Choosing operators to bound an observable: one C=N bond and one N–H σ bond of the methaniminium ion with its N–H6 bond stretched to 1.15 Å

The methaniminium ion (CH₄N⁺, SMILES C=[NH2+]), with its N–H6 bond stretched from 1.02 to 1.15 Å. Bond lengths in Å: C–N 1.26; N–H5 1.02. We keep 6 electrons in 6 atom-centred combinations of RHF/6-31G* orbitals, and freeze the other 10. They are 1 = sp(C→N), 2 = sp(N→C), 3 = sp(N→H5), 4 = s(H5), 5 = p(C), 6 = p(N).

Let a_p and b_p remove an up and a down electron from orbital p, and E_pq = a_p†a_q + b_p†b_q. Then H = Σ h_pq E_pq + ½ Σ (pq|rs) (E_pq E_rs − δ_qr E_ps) is defined by these rounded integrals, with h_pq = h_qp and (pq|rs) = (qp|rs) = (rs|pq). Any others are set to zero. That can drop small repulsion integrals, apart from their mean field, which we add to h. With that and the rounding, this H is only a model of the active space. Energies are in millihartree.
h11 = −3013, h22 = −4034, h33 = −3912, h44 = −2566, h55 = −2576, h66 = −3589, h12 = −711, h13 = −73, h14 = −60, h23 = −148, h24 = −113, h34 = −405, h56 = −123
(11|11) = 819, (11|22) = 596, (11|33) = 429, (11|44) = 281, (11|55) = 627, (11|66) = 447, (22|22) = 1012, (22|33) = 747, (22|44) = 393, (22|55) = 435, (22|66) = 736, (33|33) = 954, (33|44) = 532, (33|55) = 335, (33|66) = 712, (44|44) = 801, (44|55) = 241, (44|66) = 405, (55|55) = 625, (55|66) = 359, (66|66) = 722
(12|12) = 19, (13|13) = 11, (15|15) = 75, (16|16) = 6, (23|23) = 63, (24|24) = 8, (25|25) = 3, (26|26) = 89, (34|34) = 17, (35|35) = 2, (36|36) = 73, (46|46) = 5, (56|56) = 6
(11|12) = 37, (11|13) = −36, (11|14) = −14, (11|23) = 2, (11|24) = 20, (11|34) = −7, (11|56) = 3, (22|12) = 23, (22|13) = 5, (22|14) = −9, (22|24) = 38, (22|34) = −30, (22|56) = −4, (33|12) = −12, (33|13) = 42, (33|14) = −6, (33|23) = 23, (33|24) = 12, (33|34) = 2, (33|56) = −19, (44|13) = 22, (44|14) = −5, (44|23) = 18, (44|24) = −21, (44|34) = 34, (44|56) = −4, (55|12) = 9, (55|13) = −26, (55|14) = −9, (55|23) = 5, (55|24) = 14, (55|34) = −3, (55|56) = −6, (66|12) = 2, (66|13) = 20, (66|14) = −5, (66|23) = 5, (66|24) = 21, (66|34) = −14, (66|56) = −11
(12|13) = −6, (12|23) = 3, (12|56) = 7, (13|23) = −4, (13|56) = −3, (15|16) = 13, (15|25) = 4, (15|26) = 25, (15|35) = −6, (15|36) = 8, (15|46) = 3, (16|25) = 3, (16|26) = 8, (16|35) = −2, (16|36) = 7, (16|46) = 2, (23|24) = −10, (23|34) = 7, (24|34) = −4, (25|26) = 5, (26|35) = −5, (26|36) = 39, (26|46) = 5, (35|36) = −7, (36|46) = 3

E₀ is the lowest energy of this finite-basis H for 6 electrons with total spin 0. ⟨H⟩ is linear in the moments γ_pq = ⟨E_pq⟩ and Γ(pq|rs) = ⟨E_pq E_rs⟩ − δ_qr γ_ps, the spin-free one- and two-electron reduced density matrices (RDMs). As H is real, we can take the state to be real, with γ_pq = γ_qp and Γ(pq|rs) = Γ(rs|pq) = Γ(qp|sr). Minimizing ⟨H⟩ over all values of the moments that meet a chosen set of necessary conditions is a semidefinite program, and gives a lower bound (the variational 2-RDM method, or bootstrap).

Our operators are the excitations E_pq, the triplet excitations M_pq = √6 b_p†a_q, the singlet pairs S_pq = b_q a_p + b_p a_q, the triplet pairs T_pq = √6 a_q a_p, the hole pairs S† and T†, and c_p = √2 a_p and c†. The square roots only clear fractions. Averaging a state over all directions of its spin leaves γ and Γ unchanged, so we always do so, for trial states too. Then γ and Γ determine the averages of our operators' products. Normal ordering gives
⟨E_pq†E_rs⟩ = δ_pr γ_qs + Γ(qp|rs)
⟨S_pq†S_rs⟩ = Γ(pr|qs) + Γ(ps|qr)
⟨T_pq†T_rs⟩ = Γ(pr|qs) − Γ(ps|qr)
For holes, add 2δ_pq w_rs + 2δ_rs w_pq − δ_ps w_rq − δ_rq w_ps to each Γ(pq|rs), where w = δ − γ.

The N-representability conditions that we impose are:
- Sum rules, two for the number of electrons and one for the total spin: Σ γ_pp = 6, Σ_r Γ(pq|rr) = 5γ_pq and Σ_r Γ(pr|rq) = −γ_pq.
- Box bounds: 0 ≤ γ_pp ≤ 2, 0 ≤ Γ(pp|qq) ≤ 4, and any other γ is within ±1 and Γ within ±2.
- ⟨A†A⟩ ≥ 0 for each single operator A above.
- The square O†O has ⟨O†O⟩ ≥ 0 for every real combination O of the operators in a chosen basis, so that their moment matrix ⟨A†B⟩ is positive semidefinite. It has a block for each type of operator, and the constant 1 counts as type E. Complete blocks give the P (S, T), Q (S†, T†) and G (E, M) conditions.

This H is small enough to diagonalize, so we do that first. To make a trial state, we take the main kets of the exact lowest state, and optimize and round their amplitudes. This trial state, which we don't normalize, gives an upper bound. In its kets, pq creates the singlet pair a_p†b_q† + a_q†b_p†, and pp creates a_p†b_p†.
ψ = 50|22 33 56⟩ + 49|12 33 66⟩ + 47|12 33 56⟩ + 44|11 33 66⟩ + 44|22 33 66⟩ + 43|12 34 66⟩ + 43|22 34 56⟩ + 41|22 34 66⟩ + 38|12 34 56⟩ + 36|11 34 66⟩ + 32|11 33 56⟩ + 26|22 33 55⟩ + 26|22 44 66⟩ + 25|12 44 66⟩ + 24|11 34 56⟩ + 24|22 44 56⟩ + 19|11 44 66⟩ + 19|12 33 55⟩ + 19|12 44 56⟩ + 19|22 34 55⟩ + 13|12 34 55⟩ + 11|11 33 55⟩ + 11|11 44 56⟩ + 10|22 44 55⟩ + 7|11 34 55⟩ + 6|12 44 55⟩ + 3|11 44 55⟩ + 3|15 26 33⟩ + 3|15 26 34⟩ + 3|22 36 45⟩ + 2|11 36 45⟩ + 2|12 36 45⟩ − 2|23 44 66⟩ − |11 22 34⟩ − |11 23 56⟩ − |13 44 56⟩ − |13 44 66⟩ + |15 26 44⟩ − |23 44 56⟩
Its energy is U ≈ −14891.673, and its correlation energy, counted from the determinant of its most occupied natural orbitals, is 68. The orbitals hold 0.83, 1.17, 1.31, 0.69, 0.67 and 1.33 electrons. By the gap we mean U minus the lower bound, and by a gain or loss a rise or fall of the lower bound. We also solve with complete blocks beforehand, and use that bound and E₀ to judge our progress and decide when to stop.

We want to bound X = γ11 in the lowest state with this number and spin. It is the number of electrons in orbital 1, and is 0.830 in ψ. That lowest state has ⟨H⟩ ≤ U, so we add that to the conditions, and find the least and the greatest X that they allow. We start from 61 operators, add 13 by a greedy search for the energy's bound, and drop 19 that add little to it. That gives this basis:
Block E: 1, E11, E12, E14, E21, E22, E24, E31, E32, E33, E34, E43, E44, E56, E65, E66
Block M: M11, M12, M13, M21, M22, M23, M32, M33, M34, M41, M42, M43, M55, M56, M65, M66
Block S: S11, S12, S22, S33, S34, S55, S56, S66
Block S†: all but S14†, S15†, S16†, S25†, S26†, S35†, S36†, S45† and S46†
Block T†: T12†, T13†, T56†

We first find the interval that complete blocks allow, so that we can stop if ours gets nearly as narrow. At each step we look for single operators or groups of up to three that would rule out the solution at either end, and shortlist them by cheap estimates that use ψ. We try each candidate by solving for both ends again, and keep the one that narrows the interval most per operator. Those that we show or work through are picked afterwards: the winner, the best for each end and for the energy, and a sample that favours the better ones. We give each with the lowest eigenvalue that its block would have at each end's solution, and with what it would gain for the energy's own lower bound. The ends are rounded outwards, and their rises and falls follow from the rounded ends. Choices are made before rounding, and ties or very near ties are broken arbitrarily. Gains, losses and computed bounds follow from the rounded gaps, so a very small gain or loss shows as zero. Moments, matrix entries, weights and other diagnostics are each rounded from unrounded values, so they can disagree in the last digits, or show as zero when small. Numbers are computed in floating point unless they are called proved. Proved bounds are also rounded outwards, and the proof rounds U up. By the minimizer we mean the optimal moments, taken near their analytic centre if they aren't unique.

Step 1. Now 0.514 ≤ X ≤ 1.164, and the gap is 86.6. We try 23 candidates, and show 7.
The solution with the greatest X has Γ(26|35) = 2 (0.00 in ψ; coefficient −10 in ⟨H⟩, counting every term with this moment) and Γ(25|36) = −1.45 (0.00 in ψ; coefficient 0 in ⟨H⟩). For A = T56† and B = T23†,
⟨A†A⟩ = 6 − 3γ55 − 3γ66 + Γ(55|66) − Γ(56|65) = 0.01
⟨A†B⟩ = Γ(25|36) − Γ(26|35) = −3.45, ⟨B†B⟩ = 6 − 3γ22 − 3γ33 + Γ(22|33) − Γ(23|32) = 1.19
So O = A + 0.8B has ⟨O†O⟩ = −4.7, against 0.53 in ψ.
add | eigenvalue at the least X | at the greatest | rise of the least X | fall of the greatest | gain for the energy
E15, E64 | −1.5 | −1.8 | 0.016 | 0.022 | 10.0
E41 | −0.33 | −0.25 | 0.009 | 0.011 | 4.3
S23 | −0.31 | −0.78 | 0.013 | 0.020 | 9.1
S44 | −0.10 | −0.11 | 0.000 | 0.001 | 0.1
S14† | −4.1 | −4.3 | 0.023 | 0.025 | 13.1
T13, T23, T56 | −2.6 | −3.0 | 0.030 | 0.035 | 16.6
T23† | −3.4 | −3.0 | 0.033 | 0.037 | 17.8
We keep T23†, which puts a triplet pair into sp(N→C) and sp(N→H5).

Step 2. Now 0.547 ≤ X ≤ 1.127, and the gap is 68.8. We try 19 candidates, and show 9.
The solution with the greatest X has Γ(16|46) = −2 (0.00 in ψ; coefficient 4 in ⟨H⟩), γ11 = 1.13, γ44 = 0.68, γ66 = 1.44, Γ(11|44) = 0.74, Γ(14|41) = −0.42 and Γ(66|66) = 0.97. For O = S14† + S66†,
⟨O†O⟩ = [2 − γ11 − γ44 + Γ(11|44) + Γ(14|41)] + [4 − 4γ66 + 2Γ(66|66)] + 4Γ(16|46) = 0.51 + 0.18 − 8.00 = −7.31, against 1.0 in ψ.
add | at the least | at the greatest | rise | fall | energy
E13 | −0.060 | −0.45 | 0.007 | 0.015 | 5.0
E46, E51, E61 | −2.4 | −2.3 | 0.040 | 0.041 | 18.4
M14 | −0.37 | −0.66 | 0.008 | 0.005 | 3.3
M16, M54, M64 | −6.1 | −6.4 | 0.020 | 0.023 | 10.1
M31 | −0.26 | −0.075 | 0.003 | 0.002 | 1.3
S13 | −1.0 | −0.68 | 0.027 | 0.027 | 13.1
S14 | −3.6 | −3.1 | 0.015 | 0.016 | 7.6
S23 | −0.33 | −0.76 | 0.019 | 0.028 | 11.3
S14† | −4.1 | −4.3 | 0.027 | 0.029 | 13.2
We keep S14†, which puts a singlet pair into sp(C→N) and s(H5).

Step 3. Now 0.574 ≤ X ≤ 1.098, and the gap is 55.6. We try 21 candidates, and show 8.
The solution with the greatest X has Γ(16|45) = 2 (0.00 in ψ; coefficient 0 in ⟨H⟩) and Γ(15|46) = −1.31 (0.00 in ψ; coefficient 6 in ⟨H⟩). For A = T56† and B = T14†,
⟨A†A⟩ = 6 − 3γ55 − 3γ66 + Γ(55|66) − Γ(56|65) = 0.01
⟨A†B⟩ = Γ(15|46) − Γ(16|45) = −3.31, ⟨B†B⟩ = 6 − 3γ11 − 3γ44 + Γ(11|44) − Γ(14|41) = 1.80
So O = A + 0.8B has ⟨O†O⟩ = −4.1, against 1.5 in ψ.
add | at the least | at the greatest | rise | fall | energy
E16, E54 | −1.4 | −1.4 | 0.019 | 0.022 | 8.5
E41 | −0.28 | −0.24 | 0.012 | 0.013 | 4.5
E45, E52, E61 | −1.7 | −1.9 | 0.027 | 0.036 | 12.2
M24 | −0.31 | −0.093 | 0.008 | 0.003 | 2.3
M31 | −0.24 | −0.071 | 0.004 | 0.002 | 1.2
S24 | −0.71 | −1.3 | 0.014 | 0.021 | 7.5
T14† | −2.4 | −2.8 | 0.021 | 0.027 | 9.7
T34† | −0.011 | −0.022 | 0.000 | 0.001 | 0.1
We keep T14†, which puts a triplet pair into sp(C→N) and s(H5).

Step 4. Now 0.595 ≤ X ≤ 1.071, and the gap is 45.9. We try 21 candidates, and show 8.
The solution with the greatest X has Γ(13|56) = 0.56 (0.00 in ψ; coefficient −6 in ⟨H⟩). For A = E65, B = E13 and C = E66,
⟨A†A⟩ = γ55 + Γ(56|65) = 1.08
⟨A†B⟩ = Γ(13|56) = 0.56, ⟨B†B⟩ = γ33 + Γ(13|31) = 0.65
⟨A†C⟩ = γ56 + Γ(56|66) = 1.52, ⟨B†C⟩ = Γ(13|66) = −0.20, ⟨C†C⟩ = γ66 + Γ(66|66) = 2.34
So O = A − 0.7B − 0.6C has ⟨O†O⟩ = −0.54, against 0.53 in ψ.
add | at the least | at the greatest | rise | fall | energy
E13 | −0.069 | −0.40 | 0.010 | 0.015 | 4.4
E41 | −0.27 | −0.25 | 0.014 | 0.014 | 4.5
M14 | −0.37 | −0.54 | 0.010 | 0.004 | 2.5
M31 | −0.23 | −0.070 | 0.005 | 0.002 | 1.2
M45, M46, M51 | −1.4 | −0.87 | 0.019 | 0.018 | 6.8
S13 | −1.0 | −0.70 | 0.031 | 0.030 | 11.2
S13, S23 | −1.4 | −1.4 | 0.037 | 0.037 | 13.5
T24† | −0.037 | −0.031 | 0.001 | 0.000 | 0.3
We keep S13, which takes a singlet pair from sp(C→N) and sp(N→H5).

Step 5. Now 0.626 ≤ X ≤ 1.041, and the gap is 34.7. We try 21 candidates, and show 6.
The solution with the greatest X has Γ(15|45) = −0.07 (0.00 in ψ; coefficient 0 in ⟨H⟩) and Γ(11|34) = 0.95 (0.77 in ψ; coefficient −14 in ⟨H⟩). For A = S14, B = S55, C = S13 and D = S56,
⟨A†A⟩ = Γ(11|44) + Γ(14|41) = 0.31
⟨A†B⟩ = 2Γ(15|45) = −0.14, ⟨B†B⟩ = 2Γ(55|55) = 0.18
⟨A†C⟩ = Γ(11|34) + Γ(13|41) = 0.46, ⟨B†C⟩ = 2Γ(15|35) = 0.08, ⟨C†C⟩ = Γ(11|33) + Γ(13|31) = 0.73
⟨A†D⟩ = Γ(15|46) + Γ(16|45) = 0.11, ⟨B†D⟩ = 2Γ(55|56) = 0.38, ⟨C†D⟩ = Γ(15|36) + Γ(16|35) = −0.07, ⟨D†D⟩ = Γ(55|66) + Γ(56|65) = 1.01
So O = A + B − 0.6C − 0.4D has ⟨O†O⟩ = −0.44, against 0.020 in ψ.
add | at the least | at the greatest | rise | fall | energy
E13 | −0.072 | −0.34 | 0.011 | 0.014 | 3.9
E23 | −0.27 | −0.28 | 0.015 | 0.012 | 4.4
E42 | −0.13 | −0.18 | 0.006 | 0.009 | 2.2
S14 | −0.24 | −0.23 | 0.006 | 0.006 | 2.1
S44 | −0.10 | −0.13 | 0.000 | 0.002 | 0.5
T15†, T25†, T36† | −0.14 | −0.64 | 0.000 | 0.004 | 0.7
We keep E23, which moves an electron from sp(N→H5) to sp(N→C).

Step 6. Now 0.641 ≤ X ≤ 1.029, and the gap is 30.3. We try 19 candidates, and show 8.
The solution with the greatest X has Γ(15|45) = −0.07 (0.00 in ψ; coefficient 0 in ⟨H⟩) and Γ(11|34) = 0.94 (0.77 in ψ; coefficient −14 in ⟨H⟩). For A = S14, B = S55, C = S13 and D = S56,
⟨A†A⟩ = Γ(11|44) + Γ(14|41) = 0.32
⟨A†B⟩ = 2Γ(15|45) = −0.14, ⟨B†B⟩ = 2Γ(55|55) = 0.18
⟨A†C⟩ = Γ(11|34) + Γ(13|41) = 0.46, ⟨B†C⟩ = 2Γ(15|35) = 0.09, ⟨C†C⟩ = Γ(11|33) + Γ(13|31) = 0.71
⟨A†D⟩ = Γ(15|46) + Γ(16|45) = 0.09, ⟨B†D⟩ = 2Γ(55|56) = 0.38, ⟨C†D⟩ = Γ(15|36) + Γ(16|35) = −0.06, ⟨D†D⟩ = Γ(55|66) + Γ(56|65) = 1.03
So O = A + B − 0.6C − 0.4D has ⟨O†O⟩ = −0.42, against 0.020 in ψ.
add | at the least | at the greatest | rise | fall | energy
E13 | −0.082 | −0.19 | 0.009 | 0.012 | 3.0
E41 | −0.047 | −0.039 | 0.007 | 0.009 | 2.4
E51, E54, E61 | −0.10 | −0.10 | 0.003 | 0.002 | 0.6
M25, M53, M54 | −0.14 | −0.39 | 0.001 | 0.004 | 0.6
S14 | −0.14 | −0.22 | 0.004 | 0.006 | 1.5
S23 | −0.21 | −0.30 | 0.008 | 0.010 | 2.8
S15†, S36†, S46† | −0.035 | −0.066 | 0.002 | 0.003 | 0.9
S16†, S26†, S45† | −0.086 | −0.043 | 0.015 | 0.009 | 4.1
We keep E13, which moves an electron from sp(N→H5) to sp(C→N).

Step 7. Now 0.650 ≤ X ≤ 1.017, and the gap is 27.26. We try 18 candidates, and show 8.
The solution with the least X has Γ(11|33) = 0.857 (1.11 in ψ), Γ(25|35) = −0.084 (0.00 in ψ; coefficient 0 in ⟨H⟩), Γ(13|32) = −0.590 (−0.64 in ψ; coefficient −8 in ⟨H⟩), Γ(12|33) = 1.192, Γ(13|31) = −0.417, Γ(15|35) = 0.031, Γ(22|33) = 1.73, Γ(23|32) = −0.87 and Γ(55|55) = 0.15. For O = S13 − 0.8 S23 − 0.5 S55,
⟨O†O⟩ = [Γ(11|33) + Γ(13|31)] + 0.64[Γ(22|33) + Γ(23|32)] + 0.5Γ(55|55) − 1.6[Γ(12|33) + Γ(13|32)] − 2Γ(15|35) + 1.6Γ(25|35) = 0.440 + 0.550 + 0.075 − 0.963 − 0.062 − 0.134 = −0.094, against 0.067 in ψ.
add | at the least | at the greatest | rise | fall | energy
E25, E53, E54 | −0.026 | −0.089 | 0.000 | 0.002 | 0.44
M14 | −0.39 | −0.53 | 0.005 | 0.006 | 1.68
M24 | −0.29 | −0.13 | 0.003 | 0.002 | 0.62
M25, M53, M54 | −0.14 | −0.37 | 0.001 | 0.003 | 0.61
M31 | −0.25 | −0.27 | 0.003 | 0.004 | 1.16
S23 | −0.22 | −0.32 | 0.007 | 0.011 | 2.98
S16†, S26†, S45† | −0.076 | −0.040 | 0.013 | 0.007 | 3.46
T34† | −0.019 | −0.016 | 0.001 | 0.001 | 0.50
We keep S23, which takes a singlet pair from sp(N→C) and sp(N→H5).

Step 8. Now 0.657 ≤ X ≤ 1.006, and the gap is 24.28. We try 18 candidates, and show 7.
The solution with the greatest X has Γ(14|41) = −0.34 (−0.28 in ψ; coefficient 0 in ⟨H⟩) and Γ(13|41) = −0.46 (−0.38 in ψ; coefficient 0 in ⟨H⟩). For A = E14, B = E31, C = E23 and D = E41,
⟨A†A⟩ = γ44 + Γ(14|41) = 0.3348
⟨A†B⟩ = Γ(13|14) = −0.0041, ⟨B†B⟩ = γ11 + Γ(13|31) = 0.342
⟨A†C⟩ = Γ(14|32) = −0.4645, ⟨B†C⟩ = Γ(13|23) = 0.0083, ⟨C†C⟩ = γ33 + Γ(23|32) = 0.665
⟨A†D⟩ = Γ(14|14) = −0.0408, ⟨B†D⟩ = Γ(13|41) = −0.4639, ⟨C†D⟩ = Γ(14|23) = 0.0164, ⟨D†D⟩ = γ11 + Γ(14|41) = 0.665
So O = A + 0.8B + 0.7C + 0.6D has ⟨O†O⟩ = −0.0092, against 0.035 in ψ.
add | at the least | at the greatest | rise | fall | energy
E15, E26 | 0 | −0.020 | 0.000 | 0.001 | 0.00
E41 | −0.023 | −0.024 | 0.006 | 0.005 | 1.42
M14, M24 | −0.58 | −0.52 | 0.008 | 0.007 | 1.99
S15, S16 | −0.023 | −0.0059 | 0.005 | 0.000 | 0.66
S24 | −0.059 | −0.19 | 0.000 | 0.001 | 0.14
S15†, S25†, S46† | −0.050 | −0.10 | 0.001 | 0.002 | 0.43
S16†, S26† | −0.037 | −0.033 | 0.012 | 0.007 | 2.88
We keep E41, which moves an electron from sp(C→N) to s(H5).

Step 9. Now 0.663 ≤ X ≤ 1.001, and the gap is 22.86. We try 17 candidates, and show 10.
The solution with the greatest X has Γ(24|65) = 0.13 (0.00 in ψ; coefficient 0 in ⟨H⟩) and γ22 = 1.00 (1.17 in ψ). For A = E41, B = E42, C = E65 and D = E66,
⟨A†A⟩ = γ11 + Γ(14|41) = 0.654
⟨A†B⟩ = γ12 + Γ(14|42) = 0.649, ⟨B†B⟩ = γ22 + Γ(24|42) = 0.671
⟨A†C⟩ = Γ(14|65) = −0.021, ⟨B†C⟩ = Γ(24|65) = 0.125, ⟨C†C⟩ = γ55 + Γ(56|65) = 1.13
⟨A†D⟩ = Γ(14|66) = 0.019, ⟨B†D⟩ = Γ(24|66) = 0.038, ⟨C†D⟩ = γ56 + Γ(56|66) = 1.52, ⟨D†D⟩ = γ66 + Γ(66|66) = 2.26
So O = A − B + 0.8C − 0.5D has ⟨O†O⟩ = −0.12, against 0.13 in ψ.
add | at the least | at the greatest | rise | fall | energy
E15, E51, E62 | 0 | −0.027 | 0.000 | 0.002 | 0.00
E42 | −0.034 | −0.070 | 0.005 | 0.007 | 1.45
M24 | −0.35 | −0.18 | 0.005 | 0.003 | 0.87
M31 | −0.21 | −0.15 | 0.004 | 0.003 | 0.83
S14 | −0.065 | −0.090 | 0.000 | 0.000 | 0.04
S24 | −0.045 | −0.12 | 0.000 | 0.001 | 0.21
S16†, S26† | −0.037 | −0.031 | 0.012 | 0.007 | 2.90
S16†, S26†, S45† | −0.065 | −0.034 | 0.015 | 0.008 | 3.36
S25†, S36†, S46† | −0.0056 | −0.016 | 0.000 | 0.001 | 0.26
T34† | −0.0042 | −0.0049 | 0.000 | 0.000 | 0.07
We keep E42, which moves an electron from sp(N→C) to s(H5).

Step 10. Now 0.668 ≤ X ≤ 0.994, and the gap is 21.41. We try 16 candidates, and show 7.
The solution with the least X has γ22 = 1.33 (1.17 in ψ) and Γ(12|66) = 1.14 (1.30 in ψ; coefficient 4 in ⟨H⟩). For A = S26† and B = S16†,
⟨A†A⟩ = 2 − γ22 − γ66 + Γ(22|66) + Γ(26|62) = 0.110
⟨A†B⟩ = −γ12 + Γ(12|66) + Γ(16|62) = −0.315, ⟨B†B⟩ = 2 − γ11 − γ66 + Γ(11|66) + Γ(16|61) = 0.66
So O = A + 0.5B has ⟨O†O⟩ = −0.040, against 0.019 in ψ.
add | at the least | at the greatest | rise | fall | energy
E51, E62 | 0 | −0.023 | 0.000 | 0.001 | 0.00
M24 | −0.23 | −0.083 | 0.003 | 0.001 | 0.74
M31 | −0.16 | −0.078 | 0.002 | 0.001 | 0.37
S16†, S26† | −0.034 | −0.029 | 0.011 | 0.006 | 2.71
S16†, S26†, S36† | −0.042 | −0.035 | 0.013 | 0.007 | 2.96
T24† | −0.015 | −0.022 | 0.000 | 0.000 | 0.00
T34† | −0.0027 | −0.0034 | 0.000 | 0.000 | 0.09
We keep S16† and S26†.

Step 11. Now 0.679 ≤ X ≤ 0.988, and the gap is 18.70. We try 21 candidates, and show 7.
The solution with the least X has γ22 = 1.32 (1.17 in ψ) and Γ(12|66) = 1.16 (1.30 in ψ; coefficient 4 in ⟨H⟩). For A = S26†, B = S16† and C = S45†,
⟨A†A⟩ = 2 − γ22 − γ66 + Γ(22|66) + Γ(26|62) = 0.157
⟨A†B⟩ = −γ12 + Γ(12|66) + Γ(16|62) = −0.310, ⟨B†B⟩ = 2 − γ11 − γ66 + Γ(11|66) + Γ(16|61) = 0.61
⟨A†C⟩ = Γ(24|65) + Γ(25|64) = −0.13, ⟨B†C⟩ = Γ(14|65) + Γ(15|64) = −0.11, ⟨C†C⟩ = 2 − γ44 − γ55 + Γ(44|55) + Γ(45|54) = 0.72
So O = A + 0.5B + 0.2C has ⟨O†O⟩ = −0.046, against 0.054 in ψ.
add | at the least | at the greatest | rise | fall | energy
E15, E26 | 0 | −0.022 | 0.000 | 0.002 | 0.05
M14 | −0.19 | −0.24 | 0.002 | 0.002 | 0.53
M31 | −0.19 | −0.12 | 0.002 | 0.001 | 0.33
S24 | −0.0073 | −0.049 | 0.000 | 0.001 | 0.05
S45† | −0.036 | −0.016 | 0.004 | 0.002 | 0.70
T24† | −0.020 | −0.036 | 0.000 | 0.000 | 0.00
T34† | −0.0017 | −0.0038 | 0.000 | 0.001 | 0.06
We keep S45†, which puts a singlet pair into s(H5) and p(C).

Step 12. Now 0.683 ≤ X ≤ 0.986, and the gap is 18.00. We try 21 candidates, and show 9.
The solution with the least X has γ55 = 0.77 (0.67 in ψ) and γ22 = 1.32 (1.17 in ψ). For A = S25†, B = S15† and C = S36†,
⟨A†A⟩ = 2 − γ22 − γ55 + Γ(22|55) + Γ(25|52) = 0.530
⟨A†B⟩ = −γ12 + Γ(12|55) + Γ(15|52) = −0.6140, ⟨B†B⟩ = 2 − γ11 − γ55 + Γ(11|55) + Γ(15|51) = 0.701
⟨A†C⟩ = Γ(23|56) + Γ(26|53) = 0.001, ⟨B†C⟩ = Γ(13|56) + Γ(16|53) = −0.040, ⟨C†C⟩ = 2 − γ33 − γ66 + Γ(33|66) + Γ(36|63) = 0.18
So O = A + 0.9B + 0.2C has ⟨O†O⟩ = −0.014, against 0.016 in ψ.
add | at the least | at the greatest | rise | fall | energy
E51, E62 | −0.00086 | −0.026 | 0.000 | 0.003 | 0.12
E53, E61, E62 | −0.014 | −0.0046 | 0.001 | 0.000 | 0.09
S14 | −0.10 | −0.019 | 0.001 | 0.000 | 0.04
S24 | −0.032 | −0.012 | 0.000 | 0.000 | 0.06
S15† | −0.0029 | 0 | 0.001 | 0.000 | 0.05
S15†, S25†, S36† | −0.051 | −0.026 | 0.004 | 0.003 | 0.84
S35† | −0.018 | −0.0015 | 0.001 | 0.000 | 0.02
S36† | −0.031 | −0.018 | 0.002 | 0.001 | 0.26
S36†, S46† | −0.044 | −0.040 | 0.003 | 0.002 | 0.59
We keep S15†, S25† and S36†.

Step 13. Now 0.687 ≤ X ≤ 0.983, and the gap is 17.16. We try 16 candidates, and show 5.
The solution with the greatest X has γ55 = 0.613 (0.67 in ψ), Γ(15|51) = −0.335 (−0.28 in ψ; coefficient 75 in ⟨H⟩), γ66 = 1.385, Γ(15|62) = −0.448 and Γ(26|62) = −0.743. For O = E15 + 0.7 E26,
⟨O†O⟩ = [γ55 + Γ(15|51)] + 0.49[γ66 + Γ(26|62)] + 1.4Γ(15|62) = 0.278 + 0.315 − 0.627 = −0.034, against 0.025 in ψ.
add | at the least | at the greatest | rise | fall | energy
E15, E26 | −0.019 | −0.023 | 0.002 | 0.003 | 0.50
E15, E26, E36 | −0.026 | −0.028 | 0.002 | 0.004 | 0.63
E15, E26, E46 | −0.020 | −0.025 | 0.002 | 0.004 | 0.62
S35† | −0.036 | −0.046 | 0.003 | 0.004 | 0.73
T24† | −0.022 | −0.067 | 0.000 | 0.000 | 0.00
We keep S35†, which puts a singlet pair into sp(N→H5) and p(C).

Step 14. Now 0.690 ≤ X ≤ 0.979, and the gap is 16.43. We try 15 candidates, and show 9.
The solution with the greatest X has γ11 = 0.98 (0.83 in ψ). For A = T12†, B = T34† and C = T23†,
⟨A†A⟩ = 6 − 3γ11 − 3γ22 + Γ(11|22) − Γ(12|21) = 0.0027
⟨A†B⟩ = Γ(13|24) − Γ(14|23) = 0.0040, ⟨B†B⟩ = 6 − 3γ33 − 3γ44 + Γ(33|44) − Γ(34|43) = 0.0016
⟨A†C⟩ = 3γ13 + Γ(12|23) − Γ(13|22) = −0.050, ⟨B†C⟩ = 3γ24 + Γ(23|34) − Γ(24|33) = 0.015, ⟨C†C⟩ = 6 − 3γ22 − 3γ33 + Γ(22|33) − Γ(23|32) = 0.97
So O = A − 0.9B + 0.1C has ⟨O†O⟩ = −0.0062, against 0.012 in ψ.
add | at the least | at the greatest | rise | fall | energy
M14 | −0.10 | −0.11 | 0.001 | 0.001 | 0.26
M24 | −0.012 | −0.0079 | 0.000 | 0.000 | 0.11
M31 | −0.039 | −0.018 | 0.002 | 0.002 | 0.43
S14 | −0.16 | −0.044 | 0.000 | 0.000 | 0.10
S44 | −0.041 | −0.0070 | 0.000 | 0.000 | 0.04
S46† | −0.028 | −0.035 | 0.003 | 0.003 | 0.67
T16, T25, T26 | −0.034 | −0.056 | 0.001 | 0.003 | 0.46
T15†, T16†, T25† | −0.034 | −0.055 | 0.001 | 0.004 | 0.53
T34† | −0.0024 | −0.0041 | 0.000 | 0.000 | 0.06
We keep S46†, which puts a singlet pair into s(H5) and p(N).

Step 15. Now 0.693 ≤ X ≤ 0.976, and the gap is 15.76. We try 15 candidates, and show 5.
The solution with the greatest X has γ11 = 0.98 (0.83 in ψ) and γ66 = 1.38 (1.33 in ψ). For A = T56†, B = T13† and C = T24†,
⟨A†A⟩ = 6 − 3γ55 − 3γ66 + Γ(55|66) − Γ(56|65) = 0.01
⟨A†B⟩ = Γ(15|36) − Γ(16|35) = −0.072, ⟨B†B⟩ = 6 − 3γ11 − 3γ33 + Γ(11|33) − Γ(13|31) = 1.05
⟨A†C⟩ = Γ(25|46) − Γ(26|45) = 0, ⟨B†C⟩ = Γ(12|34) − Γ(14|32) = 1.42, ⟨C†C⟩ = 6 − 3γ22 − 3γ44 + Γ(22|44) − Γ(24|42) = 1.95
So O = A + 0.7B − 0.5C has ⟨O†O⟩ = −0.083, against 0.040 in ψ.
add | at the least | at the greatest | rise | fall | energy
M14 | −0.14 | −0.16 | 0.002 | 0.003 | 0.57
M24 | −0.11 | −0.15 | 0.002 | 0.002 | 0.51
M31 | −0.046 | −0.021 | 0.002 | 0.002 | 0.50
T13, T14, T56 | −0.061 | −0.10 | 0.000 | 0.000 | 0.07
T24† | −0.031 | −0.068 | 0.000 | 0.000 | 0.00
We keep M14, which moves an electron from s(H5) to sp(C→N) and flips its spin.

Step 16. Now 0.695 ≤ X ≤ 0.973, and the gap is 15.19. We try 13 candidates, and show 8.
The solution with the greatest X has γ11 = 0.97 (0.83 in ψ) and γ66 = 1.38 (1.33 in ψ). For A = T56†, B = T13† and C = T24†,
⟨A†A⟩ = 6 − 3γ55 − 3γ66 + Γ(55|66) − Γ(56|65) = 0.01
⟨A†B⟩ = Γ(15|36) − Γ(16|35) = −0.071, ⟨B†B⟩ = 6 − 3γ11 − 3γ33 + Γ(11|33) − Γ(13|31) = 1.06
⟨A†C⟩ = Γ(25|46) − Γ(26|45) = 0, ⟨B†C⟩ = Γ(12|34) − Γ(14|32) = 1.42, ⟨C†C⟩ = 6 − 3γ22 − 3γ44 + Γ(22|44) − Γ(24|42) = 1.95
So O = A + 0.8B − 0.5C has ⟨O†O⟩ = −0.074, against 0.085 in ψ.
add | at the least | at the greatest | rise | fall | energy
E15, E26 | −0.025 | −0.030 | 0.002 | 0.004 | 0.71
E51, E61, E62 | −0.029 | −0.029 | 0.004 | 0.005 | 0.98
M31 | −0.043 | −0.022 | 0.002 | 0.002 | 0.41
S14 | −0.22 | −0.16 | 0.001 | 0.001 | 0.27
S24 | −0.079 | −0.074 | 0.000 | 0.000 | 0.13
S44 | −0.014 | −0.014 | 0.000 | 0.000 | 0.02
T24† | −0.032 | −0.068 | 0.000 | 0.000 | 0.00
T34† | −0.0044 | −0.0067 | 0.001 | 0.001 | 0.21
We keep M31, which moves an electron from sp(C→N) to sp(N→H5) and flips its spin.

Step 17. Now 0.697 ≤ X ≤ 0.971, and the gap is 14.78. We try 12 candidates, and show 9.
The solution with the greatest X has γ22 = 1.029 (1.17 in ψ), Γ(25|62) = −0.430 (−0.51 in ψ; coefficient 10 in ⟨H⟩), Γ(15|51) = −0.336 (−0.28 in ψ; coefficient 75 in ⟨H⟩), γ11 = 0.971, γ12 = 0.979, Γ(15|52) = −0.293, Γ(15|62) = −0.453, Γ(25|52) = −0.28 and Γ(26|62) = −0.747. For O = E51 + 0.9 E62 − 0.4 E52,
⟨O†O⟩ = [γ11 + Γ(15|51)] + 0.81[γ22 + Γ(26|62)] + 0.16[γ22 + Γ(25|52)] + 1.8Γ(15|62) − 0.8[γ12 + Γ(15|52)] − 0.72Γ(25|62) = 0.635 + 0.228 + 0.120 − 0.815 − 0.549 + 0.310 = −0.071, against 0.029 in ψ.
add | at the least | at the greatest | rise | fall | energy
E51, E52, E62 | −0.030 | −0.036 | 0.004 | 0.006 | 1.03
E51, E61, E62 | −0.028 | −0.028 | 0.004 | 0.005 | 0.92
E51, E62 | −0.025 | −0.028 | 0.002 | 0.004 | 0.67
M24 | −0.0025 | −0.0045 | 0.000 | 0.000 | 0.10
S14 | −0.16 | −0.11 | 0.001 | 0.000 | 0.17
S24 | −0.042 | −0.039 | 0.000 | 0.000 | 0.06
S44 | −0.0050 | −0.014 | 0.000 | 0.000 | 0.01
T13, T14, T56 | −0.056 | −0.10 | 0.000 | 0.000 | 0.07
T34† | −0.0045 | −0.0068 | 0.001 | 0.001 | 0.30
We keep E51, E52 and E62.

We have added 22 operators. We stop here to keep the program small. A greedy search for the energy's bound, in which we allow larger groups, would have added E13, E15, E23, E25, E26, E35, E41, E42, E45, E51, E52, E61, E62, E63, S13, S23, S14†, S16†, S26†, S45†, T14† and T23† instead.
basis | least X | greatest X | energy's gap
chosen for X | 0.701 | 0.965 | 13.75
chosen for the energy | 0.706 | 0.960 | 12.53
complete | 0.736 | 0.928 | 7.14

For a proof, we bound H + fX from below with our basis, where 1/|f| is about the multiplier of the energy condition at each end. The certificates, rounded to rational numbers and verified in exact arithmetic, prove that in every state with this number and spin:
⟨H⟩ + 210X ≥ −14744.39, so ⟨H⟩ ≤ −14891.67 gives X ≥ 0.701.
⟨H⟩ − 210X ≥ −15094.31, so ⟨H⟩ ≤ −14891.67 gives X ≤ 0.965.
So we have proved 0.701 ≤ X ≤ 0.965 in the lowest state of this H with this number and spin. The exact state from our earlier diagonalization has X ≈ 0.832.